Exactly solvable pieces for the spin-1 Heisenberg model on a bond-depleted face-centred cubic lattice, J = (1, 1, 1/4, −2/3)

Spins 1 sit on an infinite face-centred cubic lattice with 1/6 of its bonds removed. Its 3D cell has two sites (A1, A2), and A2(1,0,1) is A2 shifted by (1,0,1) cells. Each cell's ten bonds form four symmetry classes:
class 1, J₁ = 1: A1–A2(1,0,1), A1–A2(0,−1,1) (making chains)
class 2, J₂ = 1: A1–A2(1,0,0), A1–A2(0,−1,0) (making chains)
class 3, J₃ = 1/4: A1–A1(1,0,0), A1–A1(0,1,0), A2–A2(1,0,0), A2–A2(0,1,0) (making sheets)
class 4, J₄ = −2/3: A1–A2, A1–A2(1,−1,0) (making chains)
H = Σ J Sᵢ·Sⱼ counts each bond once, with ħ = 1. Bound the ground-state energy per site, e.

Decimal bounds are rounded outwards (lower ones down, upper ones up). Gaps and percentages come from the printed numbers.

Let cₖ be the mean of ⟨S·S⟩ over class k. The classes have 1, 1, 2 and 1 bonds per site, so e = c₁ + c₂ + (1/2)c₃ − (2/3)c₄. An operator inequality on a small piece, averaged over its symmetry copies, constrains c₁, c₂, c₃ and c₄ in any state. Minimizing e under such constraints gives a lower bound. A piece's sites are numbered as listed, and a sum of spins shares its letter with its quantum number.

Single bonds allow −2 ≤ c₁, c₂, c₃, c₄ ≤ 1, so e ≥ −17/3, with the optimum c = (−2, −2, −2, 1).

Stars.
(a) On the four-arm star {A1, A2(1,0,0), A2(0,−1,0), A2(1,0,1), A2(0,−1,1)}, K = S₂+S₃+S₄+S₅ and T = S₁+K give S₁·K = (1/2)T(T+1) − (1/2)K(K+1) − 1, with minimum −5 at (K, T) = (4, 3) (next −4 at (3, 2), then −3 at (2, 1)). Its bonds 1–4, 1–5 (class 1) and 1–2, 1–3 (class 2) give 2c₁ + 2c₂ ≥ −5, which the last optimum's −8 violates.
(b) On the eight-arm star {A1, A1(1,0,0), A1(−1,0,0), A1(0,1,0), A1(0,−1,0), A2(1,0,0), A2(0,−1,0), A2(1,0,1), A2(0,−1,1)}, K = S₂+…+S₉ and T = S₁+K give S₁·K = (1/2)T(T+1) − (1/2)K(K+1) − 1, with minimum −9 at (K, T) = (8, 7) (next −8 at (7, 6), then −7 at (6, 5)). Its bonds 1–8, 1–9 (class 1), 1–6, 1–7 (class 2) and 1–2, 1–3, 1–4, 1–5 (class 3) give 2c₁ + 2c₂ + 4c₃ ≥ −9, which the last optimum's −16 violates.
By c₄ ≤ 1, (a) and (b), e = (2/3)(−c₄) + (3/8)(2c₁ + 2c₂) + (1/8)(2c₁ + 2c₂ + 4c₃) ≥ −2/3 − 15/8 − 9/8 = −11/3, now at c = (−3/2, −1, −1, 1).

Simplices.
(c) On the tetrahedron {A1, A2, A1(0,1,0), A2(1,0,0)}, T = S₁+S₂+S₃+S₄ gives S₁·S₂ + S₁·S₃ + S₁·S₄ + S₂·S₃ + S₂·S₄ + S₃·S₄ = (1/2)T(T+1) − 4, with minimum −4 at T = 0 (next −3 at 1, then −1 at 2). Its bonds 1–4, 2–3 (class 2), 1–3, 2–4 (class 3) and 1–2, 3–4 (class 4) give 2c₂ + 2c₃ + 2c₄ ≥ −4, which the last optimum's −2 satisfies.
They gain nothing, as c = (−3/2, −1, −1, 1) still satisfies the one inequality kept for these pieces.

Complete multipartite pieces.
(d) On the square {A1, A1(0,0,1), A2(1,0,1), A2(0,−1,1)} (opposite corners first), K = S₁+S₂, L = S₃+S₄ and T = K+L give K·L = (1/2)T(T+1) − (1/2)L(L+1) − (1/2)K(K+1), with minimum −6 at (K, L, T) = (2, 2, 0) (next −5 at (2, 2, 1)). Its bonds 1–3, 1–4 (class 1) and 2–3, 2–4 (class 2) give 2c₁ + 2c₂ ≥ −6, which the last optimum's −5 satisfies.
They gain nothing, as c = (−3/2, −1, −1, 1) still satisfies all 11 inequalities kept for these pieces. The others aren't listed here.

Pieces with weighted inner bonds gain nothing, as c = (−3/2, −1, −1, 1) still satisfies all 239 inequalities kept for these pieces, which aren't listed here.

Trial states give upper bounds.
Put the whole cell up, reversing with each step along the first or second axis. Then 2 of 2, 2 of 2, 4 of 4 and 0 of 2 bonds are antiparallel, so c = (−1, −1, −1, 1) and e ≤ −19/6 < −3.1666.
On each antiparallel bond of class 1 or 2, with i up and j down, now apply exp(−2iθ SˣᵢSʸⱼ), and write s = sin θ, u = cos θ. These gates commute, and a partner of spin S shortens a site's mean spin by u^(2S). Summing 2S over a site's partners gives m = 8. With g = uᵐ⁻¹, a gated bond's ⟨S·S⟩ is multiplied by gᵢgⱼ + s(gᵢ + gⱼ), and any other's by u^(2S) for each partner that its ends don't share:
  c₁ = −u¹⁴ − 2su⁷
  c₂ = −u¹⁴ − 2su⁷
  c₃ = −u¹⁶
  c₄ = u¹⁶
At s = 0.08, c ≈ (−1.1125, −1.1125, −0.9499, 0.9499) and e ≤ −3.3332.

Each row keeps the pieces above it, except in the last column. Gaps run from the exact fractions above to the −3.3332 of the gated state, relative to its magnitude.
pieces added | inequalities kept for these pieces (the strongest for each left side) | e ≥ | gap | e ≥ from these and single bonds
single bonds | 8 | −5.6667 | 70% | −5.6667
stars | 43 | −3.6667 | 10% | −3.6667
simplices | 1 | −3.6667 | 10% | −5.1667
complete multipartite pieces | 11 | −3.6667 | 10% | −4.1667
pieces with weighted inner bonds | 239 | −3.6667 | 10% | −3.8940
The last column also rests on:
  2c₁ + 2c₂ + 2c₃ ≥ −8, from equal weights on the complete bipartite graph of 2 + 3 sites {A1, A1(1,1,0), A1(1,0,0), A2(1,0,0), A2(1,0,1)}
  4c₂ − 6c₃ − 6c₄ ≥ −8, from weights 2 (1–2, 3–4) and −3 (1–3, 1–4, 2–3, 2–4) on the tetrahedron {A1, A2(1,0,0), A2, A1(0,1,0)}
  2c₁ + 4c₂ + 2c₃ + c₄ ≥ −9, from weights 2 (1–2, 1–3, 1–4, 1–5) and 1 (4–5) on the 5-site piece {A1, A2(0,−1,0), A2(1,0,1), A1(1,0,0), A2(1,0,0)}
  4c₁ + 2c₂ + 2c₃ + c₄ ≥ −9, from weights 2 (1–2, 1–3, 1–4, 1–5) and 1 (4–5) on the 5-site piece {A1, A2(1,0,1), A2(0,−1,1), A1(1,0,0), A2(1,0,0)}
  for simplices, e = c₁ + (1/2)c₂ + (7/6)(−c₄) + (1/4)(2c₂ + 2c₃ + 2c₄) ≥ −2 − 1 − 7/6 − 1 = −31/6
  for complete multipartite pieces, e = (2/3)(−c₄) + (1/4)(2c₁ + 2c₂) + (1/4)(2c₁ + 2c₂ + 2c₃) ≥ −2/3 − 3/2 − 2 = −25/6
  for pieces with weighted inner bonds, e = (28/33)(−c₄) + (1/44)(4c₂ − 6c₃ − 6c₄) + (3/22)(2c₁ + 4c₂ + 2c₃ + c₄) + (2/11)(4c₁ + 2c₂ + 2c₃ + c₄) ≥ −28/33 − 2/11 − 27/22 − 18/11 = −257/66
Of the inequalities kept in all rows together, 286 aren't printed above, as no bound in the table needs them.

So −3.6667 ≤ e ≤ −3.3332. The gated state leaves slack 0.0501 in c₄ ≤ 1, 0.5500 in (a) and 0.7504 in (b). Multiplied by 2/3, 3/8 and 1/8, that is 10%, 62% and 28% of the gap of 0.3335. With e ≤ −3.3332, single bonds and the lettered inequalities force c₁ ≤ −0.166; c₂ ≤ −0.055; −1.223 ≤ c₃ ≤ −0.333; c₄ ≥ 0.499.